Is Seidl's plan optimal for four electrons with a softened Coulomb repulsion?

On a continuous line, the unit cells from x = 0 to 7 have constant densities ρ = A 0.2, B 0.3, C 0.5, D 0.85, E 0.75, F 0.9, G 0.5. Pairs at distance d repel with w = 1/√(d² + 4). V is the least mean repulsion of any plan, a joint distribution of the 4 positions with density ρ.

Bounds on V are rounded outwards (lower ones down, upper ones up), and percentages come from the printed numbers. Numbers after “at least” are rounded down, and those after “within” up, as is the constant κ.

With ∫xρ = 16.35 and ∫x²ρ ≈ 78.133, the mean d² of a pair is at most (2/3)(78.133 − 267.323/4) ≈ 7.535, which would need a fixed centre of mass. As w is falling and convex in d², V ≥ 1.766.

The running totals of ρ are 0.2, 0.5, 1, 1.85, 2.6, 3.5, 4. Seidl's plan puts particles where they reach t, t + 1, t + 2 and t + 3, for t uniform in (0, 1), moving linearly through
t | positions | repulsion, at the unrounded positions
0 | 0, 3, 4.2, 5.44 | 1.835
0.2 | 1, 3.24, 4.47, 5.67 | 1.952
0.5 | 2, 3.59, 4.87, 6 | 2.077
0.6 | 2.2, 3.71, 5, 6.2 | 2.075
0.85 | 2.7, 4, 5.28, 6.7 | 2.076
1 | 3, 4.2, 5.44, 7 | 2.079
Integrating over t gives V ≤ 2.019993. The plan would be optimal if w were convex in d, but w is concave below d ≈ 1.41. The tangent at d = 2.55 stays under w down to 0, and using it on that stretch makes w convex and gives V ≥ 1.975062. The two differ because neighbours come within 1.14.

A plan on cell centres becomes a continuous one, with the same distances, when all particles slide together across their cells. This one gives V ≤ 2.036:
probability | cells | d | repulsion, rounded
0.1 | ADEF | 3, 4, 5, 1, 2, 1 | 0.277 + 0.224 + 0.186 + 0.447 + 0.354 + 0.447 = 1.935
0.1 | ADEG | 3, 4, 6, 1, 3, 2 | 0.277 + 0.224 + 0.158 + 0.447 + 0.277 + 0.354 = 1.737
0.25 | BDEG | 2, 3, 5, 1, 3, 2 | 0.354 + 0.277 + 0.186 + 0.447 + 0.277 + 0.354 = 1.895
0.05 | BDFF | 2, 4, 4, 2, 2, 0 | 0.354 + 0.224 + 0.224 + 0.354 + 0.354 + 0.500 = 2.010
0.35 | CDFF | 1, 3, 3, 2, 2, 0 | 0.447 + 0.277 + 0.277 + 0.354 + 0.354 + 0.500 = 2.209
0.15 | CEEG | 2, 2, 4, 0, 2, 2 | 0.354 + 0.354 + 0.224 + 0.500 + 0.354 + 0.354 = 2.140

For a lower bound, take any plan and round each coordinate up or down at random, independently and without bias, to a mesh of spacing h. That adds a variance of h²/6 on average, so if w″ ≤ κ the repulsion rises by at most κh²/6 for each pair, or κh² in all. Here w″ peaks at d² = 6, and κ = 0.0253 suffices. Whatever the plan, each cell's weight goes equally to its ends, giving node occupations m. So for any potential u on the nodes, the rounded plan costs at least the mesh bound, Σmu + min(repulsion − Σu), minimized over all their configurations. For h = 1, with an optimal u rounded:
x = 0, 1, 2, 3, 4, 5, 6, 7: m = 0.1, 0.25, 0.4, 0.675, 0.8, 0.825, 0.7, 0.25; u = 0, 0.142, 0.327, 0.51, 0.586, 0.556, 0.399, 0.191
Rounded down, Σmu is 1.7651 and the minimum is 0.2338, with particles at 0, 3, 5 and 5.

Finer meshes, with upper bounds from sliding plans across cells of side h (the best of which stands for V in gap/V), give
h | nodes | mesh bound | κh², rounded up | V ≥ | V ≤ | gap/V | time
1 | 8 | 1.998 | 0.026 | 1.972 | 2.036 | 3.2% | 0.02 s
1/2 | 15 | 2.0112 | 0.0064 | 2.0048 | 2.0208 | 0.79% | 0.02 s
1/4 | 29 | 2.0146 | 0.0016 | 2.0130 | 2.0169 | 0.19% | 0.07 s
1/8 | 57 | 2.01538 | 0.00040 | 2.01498 | 2.01593 | 0.047% | 0.7 s
1/16 | 113 | 2.015530 | 0.000099 | 2.015431 | 2.015690 | 0.013% | 5 s

In the finest mesh plan, particles can coincide, and the centre of mass has variance 0.14, against 0.24 in Seidl's. A particle's mean distance to its nearest neighbour, by its cell, is (uncertified)
cell | A | B | C | D | E | F | G
Seidl's plan | 2.62 | 1.91 | 1.39 | 1.26 | 1.19 | 1.22 | 1.34
mesh plan | 2.75 | 2.22 | 1.15 | 1.12 | 0.83 | 0.77 | 1.70

The best of these bounds are 2.015431 ≤ V ≤ 2.015690, so Seidl's plan is too high by at least 0.21%. Changing the range in w = 1/√(d² + s), and taking the better of the mesh h = 1/8 and the bounds from Seidl's plan:
s | V ≥ | V ≤ | Seidl's plan | which is
0.25 | 3.0016 | 3.0017 | 3.0017 | optimal, as the tangent at d = 0.64 leaves w unchanged at all its distances
1 | 2.66249 | 2.66327 | 2.66327 | within 0.030%, but not proved optimal
9 | 1.572032 | 1.572471 | 1.581130 | too high by at least 0.55%
36 | 0.91879 | 0.91890 | 0.92300 | too high by at least 0.44%